Bose–Hubbard model on the chain with third neighbours at filling 1

Each site of the infinite chain with third neighbours (short bonds join i to i + 1, and long bonds i to i + 3) holds any number of bosons, n = b†b. A site has 2 short bonds and 2 long bonds.
H = −Σ_short K_ij − ¼ Σ_long K_ij + Σ u_i, with K_ij = b_i†b_j + h.c. and u = (5/2)n(n − 1).
Bound e, the lowest energy per site at mean density ⟨n⟩ = 1.

Bounds and percentage ranges are rounded outwards (lower ends down, upper ends up). Gaps and other percentages come from the printed numbers.

Anderson's bound writes H as a sum of overlapping cluster Hamiltonians h, each at least its lowest level. Single bonds need no chemical potential here. Each h conserves N = Σ n, so small N can be diagonalized (levels at or near the minimum are rounded down, to certified floors). For the tail of large N, h is bounded by a sum of one-site floors, since ±K_ij ≤ n_i + n_j.
A short bond has h = −K₁₂ + 0.4(u₁ + u₂). On |1, 1⟩, |2, 0⟩ (symmetrized) it is [0, −2; −2, 2]. For N = 0…2 the lowest levels are 0, −1, −1.2361. For whole n the floor is n² − 2n ≥ n − 2 on each end, so h ≥ N − 4, which is at least −1 from N = 3 on.
A long bond has 1/4 times the h of a short bond.
So e ≥ −1.2361 − 0.3091 ≥ −1.546.

For the star of bonds around a site, let h be 0.61u − 0.67n at the centre, plus the mean of 0.34u − 0.14n − K over its 2 short neighbours, plus the mean of 0.05u + 0.07n − 0.25K over its 2 long neighbours. For N = 0…8 the lowest levels are 0, −1.156, −1.64, −1.856, −1.92, −1.9254, −1.869, −1.756, −1.587, and none is below −1.362 from there to N = 12. For whole n the floor is 1.525n² − 3.445n ≥ 0.3n − 2.22 on the centre, 0.425n² − 0.995n ≥ 0.3n − 0.89 on each of 2 tips and 0.0625n² − 0.1525n ≥ 0.3n − 0.81 on each of 2 tips, so h ≥ 0.3N − 5.62, which is at least −1.72 from N = 13 on. The stars add up to H with u replaced by u − 0.74n, so e ≥ 0.74 − 1.9254 ≥ −1.186.

Trial states bound e from above. The best Gutzwiller product of one-site states that was found has probabilities P(0), P(1), … ≈ 0.197, 0.618, 0.174, 0.011, <0.001, … with |⟨b⟩| = 0.89. From its unrounded amplitudes, on-site energy 1.046 and hopping −1.99 give e ≤ −0.944. Products of clusters of 2 sites, holding 1/2 of the short bonds, give −0.984. Matrix-product states of bond dimension 2, 4, 8 and 12 give −1.045, −1.066, −1.071 and −1.072.

In the table, a cluster's bonds first have equal weights within a class, each with its share of its ends. Then each u, n and bond gets its own weight. The chemical potential is optimized for every entry. Sectors up to the listed N are certified one by one, on symmetric states, which hold the lowest level by Perron–Frobenius. Two 4-rings on one bond include any other bond among their sites. A double star is a bond and every bond that touches it. 'With all neighbours' adds every adjacent site, and all bonds among them. An asterisk means that the tail's floor is reached, so a higher N could do better. Reweighting the two 4-rings on one bond stalled, so that entry repeats the equal weights' bound. Gaps from the reweighted bounds to −1.072 are relative to T = 2.02, the size of the hopping energy in the matrix-product state.
clusters | sites | N ≤ | states in the largest sector | e ≥ (equal) | e ≥ (reweighted) | gap | seconds
bonds | 2, 2 | 24 | 13 | −1.546 | −1.546 | 23% | 0.2
4-rings | 4, 4 | 8 | 85 | −1.259 | −1.243 | 8.5% | 0.2
4 consecutive sites | 4 | 8 | 85 | −1.244 | −1.243 | 8.5% | 0.1
stars | 5 | 11 | 448 | −1.198 | −1.186 | 5.6% | 0.6
5 consecutive sites | 5 | 9 | 365 | −1.188 | −1.182 | 5.4% | 0.4
two 4-rings on one bond | 6, 6 | 23 | 98280 | −1.175 | −1.175 | 5.1% | 340
6 consecutive sites | 6 | 11 | 2184 | −1.160 | −1.149 | 3.8% | 0.6
7 consecutive sites | 7 | 15 | 27192 | −1.142 | −1.128 | 2.8% | 7
double stars | 8, 8 | 17 | 58773 | −1.160 | −1.132* | 3.0% | 46
8 consecutive sites | 8 | 17 | 173052 | −1.130 | −1.115 | 2.1% | 83
bonds with all neighbours | 8, 8 | 14 | 58200 | −1.223* | −1.118* | 2.3% | 37

Once averaged over the lattice's symmetries, a state has the same ⟨n⟩, ⟨u⟩ and ⟨K⟩ throughout each class, and reweighting exploits that. The optimum of the equally weighted 8 consecutive sites has these uncertified averages:
part | averages | its best share of the class's u or K
α: 2 sites of degree 2 | ⟨n⟩ = 1.00, ⟨u⟩ = 0.835 | 0.04
β: 2 sites of degree 3 | ⟨n⟩ = 1.00, ⟨u⟩ = 0.929 | 0.16
γ: 2 sites of degree 4 | ⟨n⟩ = 1.00, ⟨u⟩ = 0.928 | 0.50
δ: 2 sites of degree 3 | ⟨n⟩ = 1.00, ⟨u⟩ = 0.917 | 0.30
2 short bonds α–β | ⟨K⟩ = 1.70 | 0.07
2 long bonds α–γ | ⟨K⟩ = 1.52 | 0.33
2 short bonds β–δ | ⟨K⟩ = 1.65 | 0.23
2 long bonds β–γ | ⟨K⟩ = 1.49 | 0.47
2 short bonds δ–γ | ⟨K⟩ = 1.65 | 0.43
1 long bond δ–δ | ⟨K⟩ = 1.50 | 0.20
1 short bond γ–γ | ⟨K⟩ = 1.64 | 0.27
After reweighting, ⟨u⟩ = 0.926 on sites, ⟨K⟩ = 1.66 on short bonds and ⟨K⟩ = 1.53 on long bonds. Leaving the weights of n, of u or of the bonds unoptimized gives −1.121, −1.129 or −1.128. With all weights free, also making equivalent sites agree on every P(n) up to n = 4 adds nothing visible. At the reweighted optimum (−1.115) the 8-site cluster has N = 8, and P(n) ≈ 0.178, 0.652, 0.163, 0.007, <0.001, … on a site of degree 4, against 0.181, 0.646, 0.165, 0.008, <0.001, … in the matrix-product state. Thus −1.115 ≤ e ≤ −1.072, and the Gutzwiller bound is too high by 6.3% to 8.5% of T.

With the hopping scaled by s, using reweighted 6 consecutive sites:
s | e ≥ | Gutzwiller e ≤ | its largest |⟨b⟩|
1/4 | −0.060 | 0.000 | 0
1/2 | −0.275 | −0.103 | 0.67
3/4 | −0.663 | −0.474 | 0.83
5/4 | −1.680 | −1.460 | 0.92
3/2 | −2.236 | −2.003 | 0.94
2 | −3.389 | −3.134 | 0.96
As e is concave in s, the true hopping energy at s = 1 is at least (−3.389 + 1.072)/1 = −2.317 and at most (−1.072 + 0.663)/0.25 = −1.636.